Temple and Schur bounds for Mn₄ as a square with coupled diagonals

Sites 1, 3, 4 are Mn³⁺ (s = 2); site 2 is Mn⁴⁺ (s = 3/2). H = Σ J Sᵢ·Sⱼ over 6 bonds (model values, cm⁻¹):
J = 60 on 1–2, 2–3
J = −8 on 1–3, 2–4
J = 4 on 3–4
J = 3 on 1–4
Bound E(S), the lowest energy of total spin S, and find the ground state's spin.

Bounds are rounded outwards (lower ones down, upper ones up), and the squared elements w and the terms of Schur's sum are rounded up. Errors and differences come from the printed numbers.

With S(…) summing spins, H is H₀ = −8 S₁·S₃ + 60 S(1,3)·S₂ + 3 S(1,2,3)·S₄ plus V = −11 S₂·S₄ + S₃·S₄. If S(1,3) and S(1,2,3) have spins a and b, H₀ has Kambe's levels ε = −34 a(a+1) + 28.5 b(b+1) + 1.5 S(S+1) − 73.5. Piece by piece,
  −11 S₂·S₄ ≥ −11×(3/2)×2 = −33
  S₃·S₄ ≥ −2×(2 + 1) = −6
So V ≥ −33 − 6 = −39.

By Weyl, a sector's nth level is at least its nth ε − 39; ρ is this bound for n = 2. Its first Kambe state has ⟨H⟩ = η ≥ E, where each bond of V adds J × projection factors × the dot product of the groups it joins. V's squared elements w to other states follow from 6j symbols, and only nonzero ones are listed. Temple gives E ≥ η − Σw/(ρ − η) if η < ρ. The Schur complement gives E ≥ L if L < ρ and Σ w/(ε − 39 − L) ≤ η − L.

S = 1/2, 8 multiplets: (a, b) = (4, 5/2) at ε = −503, (3, 3/2) at −373.5, (3, 5/2) at −231, (2, 3/2) at −169.5, …
  η = −503 − 11×(−3/7)×(−7) + 1×(5/7)×(−7) = −541, and ρ = −412.5.
  To (3, 3/2) at −373.5: w < 0.5143
  To (3, 5/2) at −231: w < 0.7715
  Temple: E ≥ −541 − 1.2858/128.5 ≥ −541.01001.
  Schur: L = −541.00685 works, as 0.5143/128.50685 + 0.7715/271.00685 ≤ 0.004003 + 0.002847 = 0.00685 ≤ 0.00685.

S = 3/2, 13 multiplets: (a, b) = (4, 5/2) at ε = −498.5, (3, 3/2) at −369, (4, 7/2) at −299, (2, 1/2) at −250.5, …
  η = −498.5 − 11×(−3/7)×(−11/2) + 1×(5/7)×(−11/2) = −7397/14, between −528.357142858 and −528.357142857, and ρ = −408.
  To (3, 3/2) at −369: w = 9/5 = 1.8
  To (4, 7/2) at −299: w = (−2×11 − 1)²×45/98 < 242.9082
  To (3, 5/2) at −226.5: w < 0.4762391
  To (3, 7/2) at −27: w < 0.004373178
  Temple: E ≥ −528.357142858 − 245.188812278/120.357142857 ≥ −530.39432.
  Schur: L = −529.64127 works, as 1.8/121.64127 + 242.9082/191.64127 + 0.4762391/264.14127 + 0.004373178/463.64127 ≤ 0.01479761 + 1.267515082 + 0.001802972 + 0.000009433 = 1.284125097 ≤ 1.284127142.

S = 5/2, 15 multiplets: (a, b) = (4, 5/2) at ε = −491, (3, 3/2) at −361.5, (4, 7/2) at −291.5, (2, 1/2) at −243, …
  η = −491 − 11×(−3/7)×(−3) + 1×(5/7)×(−3) = −3551/7, between −507.285714286 and −507.285714285, and ρ = −400.5.
  To (3, 3/2) at −361.5: w < 3.085715
  To (4, 7/2) at −291.5: w = (−2×11 − 1)²×405/392 < 546.5434
  To (3, 5/2) at −219: w < 0.141691
  To (3, 7/2) at −19.5: w < 0.009839651
  Temple: E ≥ −507.285714286 − 549.780645651/106.785714285 ≥ −512.43417.
  Schur: L = −510.35322 works, as 3.085715/109.85322 + 546.5434/179.85322 + 0.141691/252.35322 + 0.009839651/451.85322 ≤ 0.028089437 + 3.03883022 + 0.000561479 + 0.000021777 = 3.067502913 ≤ 3.067505714.

Diagonalization certifies −541.0060064 ≤ E(1/2) ≤ −541.0060063. Errors from that upper end, relative to η − E ≈ −541 + 541.0060063 = 0.0060063, with Schur and Ritz keeping the lowest Kambe states exactly:
  Weyl: ≥ −542 (16549%)
  Temple: ≥ −541.01001 (67%)
  1 state: ≥ −541.00685 (14%), ≤ −541 (100%)
  2 states: ≥ −541.00632 (5.2%), ≤ −541.00383 (36%)
  3 states: ≥ −541.0060065 (<0.01%), ≤ −541.0060060 (<0.01%)
Second-order perturbation theory, −541 − 0.5143/129.5 − 0.7715/272 ≈ −541.00681, is too low by 13% of η − E.

For other spins Weyl gives E(7/2) ≥ −519.5 from (4, 5/2), E(9/2) ≥ −506 from (4, 5/2), E(11/2) ≥ −290 from (4, 7/2), and no less for the rest. So S = 1/2 is lowest, by between −529.64127 + 541.0060063 = 11.3647363 and −528.357142857 + 541.0060064 = 12.648863543 cm⁻¹.